Proving Temple's hypothesis for ¹A₁, ³A₁ and ³E₁ in BeH₆⁸⁺ (pentagonal bipyramid, R = 1.5 bohr)

Two electrons move in the continuum around fixed nuclei: Be and H(1) are the poles of a pentagonal bipyramid with every edge R, and H(2), H(3), H(4), H(5) and H(6) go round its equator, where R = 1.5. In atomic units Ĥ = h₁ + h₂ + 1/r₁₂, with h = −∇²/2 − 4/r_Be − 1/r_H(1) − 1/r_H(2) − 1/r_H(3) − 1/r_H(4) − 1/r_H(5) − 1/r_H(6). Energies omit the nuclear repulsion, 10·1/1.5 + 5·4/1.5 + 4/1.5772 + 5·1/2.4271 ≈ 24.596. The point group is C5v, with Be at (0, 0, 0.55), H(1) at (0, 0, −1.03) and H(2) at (1.28, 0, −0.24) and the others placed by symmetry. In each of the sectors ¹A₁ (totally symmetric), ³A₁ and ³E₁ (transforming like x), the levels are E₀ ≤ E₁ ≤ …, with each multiplet counted once. How much repulsion must a bound on E₁ keep for Temple's inequality to bound E₀?

Bounds are rounded outwards (lower ones and ρ down, upper ones up). Gaps and widths come from the printed numbers, and the gaps are rounded up.

For a normalized ψ of K symmetrized correlated Gaussians, λ = ⟨Ĥ⟩ is an upper bound and r = (Ĥ − λ)ψ is the residual. If λ < ρ ≤ E₁, then (Ĥ − E₀)(Ĥ − ρ) ≥ 0, which gives Temple's E₀ ≥ λ − ‖r‖²/(ρ − λ). Even with half its kinetic energy, h is certified to stay above −24. So with T the electrons' kinetic energy and any s > 0, Ĥ + c ≥ (T + s)/2 for c = 48 + s/2. Dividing the product by Ĥ + c discounts the residual's short wavelengths, and gives the weighted bound E₀ ≥ λ − μ(ρ + c)/(ρ − λ) for a certified μ ≥ 2⟨r|(T + s)⁻¹|r⟩. Both norms are rounded up far enough to cover the rounding of λ.

The states of h below −3.35 are counted by the eigenvalues above 1 of its Birman–Schwinger kernel. Expanding that in 1428 Sturmians, with a bound on the rest, shows that eigenvalue number 14 is at most 0.96, so there are only 13: 5×a₁ + 3×e₁ + e₂. Gaussian orbitals |i⟩ approximate those, and 4×a₁ + 2×e₁ + e₂ more, marked °, allow for correlation. Bounds on their residuals prove h ≥ Σ eᵢ|i⟩⟨i| − 3.35(1 − P), where P projects on all 23. These are the main ones used below, with their radius about the centre of charge, their mean inverse distance from each kind of centre (which shows where they sit) and their e:

orbital | √⟨r²⟩ | ⟨1/r_Be⟩ | ⟨1/r_H(1)⟩ | ⟨1/r_H(2)⟩ | e
1a₁ | 0.682 | 3.98 | 0.65 | 0.67 | −11.991
2a₁ | 1.05 | 1.08 | 1.14 | 0.79 | −6.864
1e₁ | 1.20 | 1.00 | 0.69 | 0.77 | −6.162
3a₁ | 1.48 | 1.05 | 0.66 | 0.62 | −5.186
4a₁ | 1.4 | 0.87 | 1.20 | 0.61 | −4.625
2e₁ | 1.5 | 0.87 | 0.67 | 0.65 | −4.400
5a₁ | 1.8 | 0.84 | 0.67 | 0.60 | −3.973
3e₁ | 2.1 | 0.65 | 0.50 | 0.53 | −3.498
6a₁° | 1.6 | 1.29 | 0.62 | 0.70 | −2.770
4e₁° | 1.6 | 0.89 | 0.67 | 0.74 | −2.565
7a₁° | 1.5 | 1.07 | 1.53 | 0.66 | −2.503
8a₁° | 1.5 | 1.36 | 0.64 | 0.82 | −1.944
5e₁° | 1.6 | 1.63 | 0.56 | 0.61 | −1.535
9a₁° | 1.5 | 3.21 | 0.85 | 0.63 | −1.404

Without repulsion a configuration has its bare energy, the sum of its e. A state with an electron outside P is only known to lie above −11.991 − 3.35 = −15.341, a ceiling on every bound from these orbitals. Bazley's projection restores part of the repulsion: by Cauchy–Schwarz, 1/r₁₂ is at least the operator that is (Q r₁₂ Q)⁻¹ on a set Q of configurations and 0 elsewhere, so that replacement lowers every level. A bound is set either by an eigenvalue of the matrix inside Q or by something left outside. Q starts from the lowest two configurations. Each later step adds the lowest one outside if that holds the bound down, and otherwise the one that gains most at that step. The first few give a certificate: with their bare energies D on a diagonal and a rounded matrix M ≥ Q r₁₂ Q, completing squares in D + M⁻¹ − x leaves as many negative ones as there are eigenvalues below x. That is done with the exact M⁻¹ and shown rounded, without terms under 0.0005, and rounding M and x can leave it a little below the table's row for the same configurations. The conclusions use each table's last row, and not these short certificates. Each table also shows how far below λ the two bounds on E₀ fall with that ρ, rounded up.

¹A₁ has 9·10/2 (a₁⊗a₁) + 5·6/2 (e₁⊗e₁) + 2·3/2 (e₂⊗e₂) = 63 configurations. With K = 128 (130 s), λ = −21.6552740, ‖r‖² = 1.19, s = 10, c = 53 and μ = 3.26×10⁻⁶.

added to Q | its bare energy | ρ set by | ρ | ρ − λ | Temple gap | weighted gap
nothing |  | 1a₁ 2a₁ | −18.855 | 2.8002740 | 0.425 | 0.0000398
(1a₁)² | −11.991 − 11.991 = −23.982 | 1a₁ 2a₁ | −18.855 | 2.8002740 | 0.425 | 0.0000398
1a₁ 2a₁ | −11.991 − 6.864 = −18.855 | Q's matrix | −18.030 | 3.6252740 | 0.329 | 0.0000315
1a₁ 5a₁ | −11.991 − 3.973 = −15.964 | Q's matrix | −18.000 | 3.6552740 | 0.326 | 0.0000313
1a₁ 4a₁ | −11.991 − 4.625 = −16.616 | Q's matrix | −17.975 | 3.6802740 | 0.324 | 0.0000311
1a₁ 9a₁° | −11.991 − 1.404 = −13.395 | Q's matrix | −17.951 | 3.7042740 | 0.322 | 0.0000309
1a₁ 7a₁° | −11.991 − 2.503 = −14.494 | Q's matrix | −17.930 | 3.7252740 | 0.320 | 0.0000307
all 63 |  | Q's matrix | −17.899 | 3.7562740 | 0.317 | 0.0000305

Dropping the repulsion already gives ρ > λ. For the first three, with x = −18.002:

rows of M | rows of M⁻¹, to four decimals | diagonal of D + M⁻¹ − x
0.552  −0.133  −0.083 | 1.8842  0.2263  0.1200 | −4.0958
−0.133  1.260  −0.288 | 0.2263  0.8502  0.1428 | −0.0028
−0.083  −0.288  1.846 | 0.1200  0.1428  0.5694 | 2.6074

The quadratic form is about −4.096(v₁ − 0.055v₂ − 0.029v₃)² + 2.611(v₃ + 0.057v₂)² + 0.0011v₂². Outside Q nothing is below 1a₁ 3a₁ at −17.177, so E₁ ≥ −18.002, against the table's −18.000.

³A₁ has 9·8/2 (a₁⊗a₁) + 5·4/2 (e₁⊗e₁) + 2·1/2 (e₂⊗e₂) = 47 configurations. With K = 128 (120 s), λ = −18.010730, ‖r‖² = 1.36, s = 10, c = 53 and μ = 2.54×10⁻⁵.

added to Q | its bare energy | ρ set by | ρ | ρ − λ | Temple gap | weighted gap
nothing |  | 1a₁ 3a₁ | −17.177 | 0.833730 | 1.64 | 0.001092
1a₁ 2a₁ | −11.991 − 6.864 = −18.855 | 1a₁ 3a₁ | −17.177 | 0.833730 | 1.64 | 0.001092
1a₁ 3a₁ | −11.991 − 5.186 = −17.177 | 1a₁ 4a₁ | −16.616 | 1.394730 | 0.976 | 0.000663
1a₁ 4a₁ | −11.991 − 4.625 = −16.616 | Q's matrix | −16.444 | 1.566730 | 0.869 | 0.000593
1a₁ 6a₁° | −11.991 − 2.770 = −14.761 | Q's matrix | −16.421 | 1.589730 | 0.856 | 0.000585
1a₁ 8a₁° | −11.991 − 1.944 = −13.935 | Q's matrix | −16.413 | 1.597730 | 0.852 | 0.000582
1a₁ 7a₁° | −11.991 − 2.503 = −14.494 | Q's matrix | −16.409 | 1.601730 | 0.850 | 0.000581
all 47 |  | Q's matrix | −16.385 | 1.625730 | 0.837 | 0.000573

Dropping the repulsion already gives ρ > λ. For the first three, with x = −16.445:

rows of M | rows of M⁻¹, to four decimals | diagonal of D + M⁻¹ − x
1.320  −0.050  −0.250 | 0.7834  0.0431  0.1276 | −1.6266
−0.050  1.361  −0.153 | 0.0431  0.7452  0.0787 | 0.0132
−0.250  −0.153  1.586 | 0.1276  0.0787  0.6582 | 0.4872

The quadratic form is about −1.627(v₁ − 0.027v₂ − 0.078v₃)² + 0.497(v₃ + 0.165v₂)² + 0.0008v₂². Outside Q nothing is below 1a₁ 5a₁ at −15.964, so E₁ ≥ −16.445, against the table's −16.444.

³E₁ has 9·5 (a₁⊗e₁) + 5·2 (e₁⊗e₂) + 2·1/2 (e₂⊗e₂) = 56 configurations. With K = 128 (130 s), λ = −17.276487, ‖r‖² = 1.20, s = 10, c = 53 and μ = 2.58×10⁻⁵.

added to Q | its bare energy | ρ set by | ρ | ρ − λ | Temple gap | weighted gap
nothing |  | 1a₁ 2e₁ | −16.391 | 0.885487 | 1.36 | 0.001067
1a₁ 1e₁ | −11.991 − 6.162 = −18.153 | 1a₁ 2e₁ | −16.391 | 0.885487 | 1.36 | 0.001067
1a₁ 2e₁ | −11.991 − 4.400 = −16.391 | Q's matrix | −15.715 | 1.561487 | 0.769 | 0.000617
1a₁ 4e₁° | −11.991 − 2.565 = −14.556 | Q's matrix | −15.679 | 1.597487 | 0.752 | 0.000603
1a₁ 5e₁° | −11.991 − 1.535 = −13.526 | Q's matrix | −15.665 | 1.611487 | 0.745 | 0.000598
3a₁ 2e₁ | −5.186 − 4.400 = −9.586 | Q's matrix | −15.664 | 1.612487 | 0.745 | 0.000598
1e₁ 5a₁ | −6.162 − 3.973 = −10.135 | Q's matrix | −15.662 | 1.614487 | 0.744 | 0.000597
all 56 |  | Q's matrix | −15.648 | 1.628487 | 0.737 | 0.000592

Dropping the repulsion already gives ρ > λ. For the first three, with x = −15.68:

rows of M | rows of M⁻¹, to four decimals | diagonal of D + M⁻¹ − x
1.279  −0.266  0.023 | 0.8118  0.1465  0.0282 | −1.6612
−0.266  1.561  −0.450 | 0.1465  0.7209  0.1919 | 0.0099
0.023  −0.450  1.673 | 0.0282  0.1919  0.6490 | 1.7730

The quadratic form is about 1.773(v₃ + 0.016v₁ + 0.108v₂)² − 1.662(v₁ − 0.086v₂)² + 0.0015v₂². Outside Q nothing is below 1a₁ 3e₁ at −15.489, so E₁ ≥ −15.68, against the table's −15.679.

Below, E₀ is enclosed by λ and the smallest gap. Separate Ritz calculations bound E₁ from above. The width of E₀'s enclosure is given relative to the ionization energy (the ion's ground energy, from a separate trial function, less this level's upper bound: −11.989 + 21.655 = 9.666 for ¹A₁, −11.989 + 18.010 = 6.021 for ³A₁, −11.989 + 17.276 = 5.287 for ³E₁).

sector | leading configurations of E₀ → E₁ (uncertified) | E₀ | width | E₁ | E₁ − E₀
¹A₁ | (1a₁)² (98%) → 1a₁ 2a₁ (96%) | [−21.6553045, −21.6552740] | 0.00032% | [−17.899, −17.840] | [3.756, 3.816]
³A₁ | 1a₁ 2a₁ (99%) → 1a₁ 3a₁ (94%) | [−18.011303, −18.010730] | 0.0095% | [−16.385, −16.358] | [1.625, 1.654]
³E₁ | 1a₁ 1e₁ (98%) → 1a₁ 2e₁ (97%) | [−17.277079, −17.276487] | 0.011% | [−15.648, −15.603] | [1.628, 1.675]

The second Ritz value of ψ's Gaussians, −17.743 in ¹A₁, −16.323 in ³A₁ and −15.491 in ³E₁, is above E₁ and would be a false ρ. The lowest triplet is ³A₁, as the same methods give ³E₁ ≥ −17.277079, ³E₂ ≥ −15.858 and at least −15.341 in every other sector.